Two electrons in an elliptic quantum dot in a magnetic field

Two electrons in a trap with frequencies 1 and 2, and a magnetic field of cyclotron frequency 1, have the relative Hamiltonian H = p² + ¼[1.25x² + 4.25y²] − 0.5L + λ/r on ℝ², in oscillator units, with λ = 9 and L the angular momentum. E₁ ≤ E₂ ≤ … are its triplet levels that are odd under inversion.

Bounds, including ρ, are rounded outwards (lower ones down, upper ones up), and the starting bound on E₁₁ is lowered by a further 0.001. Gaps come from the printed numbers.

At λ = 0 the modes have frequencies ½[√(3² + 1²) ∓ √(1² + 1²)], so the levels 0.874032(i + ½) + 2.288246(j + ½), with i + j odd, begin with 2.4552 at (1, 0), 3.8694 at (0, 1), 4.2032 at (3, 0), 5.6174 at (2, 1), 5.9513 at (5, 0), 7.0317 at (1, 2), 7.3655 at (4, 1), 7.6994 at (7, 0), 8.4459 at (0, 3), 8.7797 at (3, 2) and 9.1136 at (6, 1). The tangent 9/r ≥ 13.5/2.76 − 4.5r²/2.76³ takes 0.85614 off each squared trap frequency, leaving modes 0.32896 and 2.04438. So E₁ ≥ 6.406 from 4.89130 + 1.5 × 0.32896 + 0.5 × 2.04438 and E₂ ≥ 7.064 from 4.89130 + 3.5 × 0.32896 + 0.5 × 2.04438.

Trial functions are rᵏ exp(ilθ) exp(−0.375r²), with θ the angle from the x axis and |l| ≤ k ≤ D. H sends rᵏ to (l² − k²)rᵏ⁻² + λrᵏ⁻¹ + (1.5k + 1.5 − 0.5l)rᵏ + (0.5 − 0.75 cos²θ)rᵏ⁺², and between l = −1, 1 and 3, cos²θ has diagonal 1/2, 1/2, 1/2 and couplings 1/4 and 1/4.

Levels rise with λ, and if Eₙ₊₁ ≥ ρ, a state with mean η < ρ and variance σ² proves Eₙ ≥ η − σ²/(ρ − η). So start from E₁₁ ≥ 9.112, and raise λ while the Ritz value of E₁₀ (D = 28) stays under that.
λ | Ritz values just below η | η − σ²/(ρ − η) | from here on
0.5 | 7.33, 7.60, 7.88, 8.73 | 9.0167 − (6.4×10⁻¹⁰)/(9.112 − 9.0167) | E₁₀ ≥ 9.016
0.75 | 6.27, 7.48, 7.71, 7.97 | 8.8746 − (1.5×10⁻¹¹)/(9.016 − 8.8746) | E₉ ≥ 8.874
2.75 | 7.02, 7.13, 8.52, 8.59 | 8.7634 − (4.8×10⁻⁷)/(8.874 − 8.7634) | E₈ ≥ 8.763
3 | 6.04, 7.14, 7.24, 8.63 | 8.69102 − (2.60×10⁻⁷)/(8.763 − 8.69102) | E₇ ≥ 8.691
3 | 5.68, 6.04, 7.14, 7.24 | 8.6346 − (2.3×10⁻⁸)/(8.691 − 8.6346) | E₆ ≥ 8.634
6 | 5.73, 7.02, 7.74, 8.42 | 8.5892 − (3.0×10⁻⁹)/(8.634 − 8.5892) | E₅ ≥ 8.589
6.25 | 5.84, 7.13, 7.86 | 8.5208 − (5.5×10⁻⁸)/(8.589 − 8.5208) | E₄ ≥ 8.52
7.5 | 6.36, 7.64 | 8.4349 − (4.7×10⁻⁹)/(8.52 − 8.4349) | E₃ ≥ 8.434

At λ = 9, take ρ = 8.434. On the lowest two Ritz vectors, each negative eigenvalue μ of H − ρ against (H − ρ)² gives one of Lehmann's lower bounds ρ + 1/μ, from E₂ down. E₁'s gap is relative to its Coulomb shift 4.50.
D | functions | E₂ | E₁ | σ² for E₁ | gap | time
4 | 12 | [6.72, 9.17] | ≤ 7.235 | 0.75 | – | 9 ms
6 | 24 | [6.97, 8.62] | ≤ 7.025 | 0.26 | – | 10 ms
8 | 40 | [6.98, 8.36] | [2.46, 6.97] | 0.075 | 100% | 20 ms
12 | 84 | [7.98, 8.24] | [6.9526, 6.9552] | 0.0029 | 0.058% | 40 ms
16 | 144 | [8.2187, 8.2276] | [6.954780, 6.954818] | 5.4×10⁻⁵ | 0.00084% | 80 ms
24 | 312 | [8.2273519, 8.2273541] | [6.954813402, 6.954813407] | 5.9×10⁻⁹ | 1.1×10⁻⁷% | 0.20 s
For E₁ alone, ρ = 7.064 would have served too. E₁'s trial state has weights 0.0005, 0.0100, 0.1204, 0.4413, 0.3136, 0.0935, 0.0178, 0.0026, 0.0003 in l = −5, −3, −1, 1, 3, 5, 7, 9, 11, and under 0.0001 in each other l.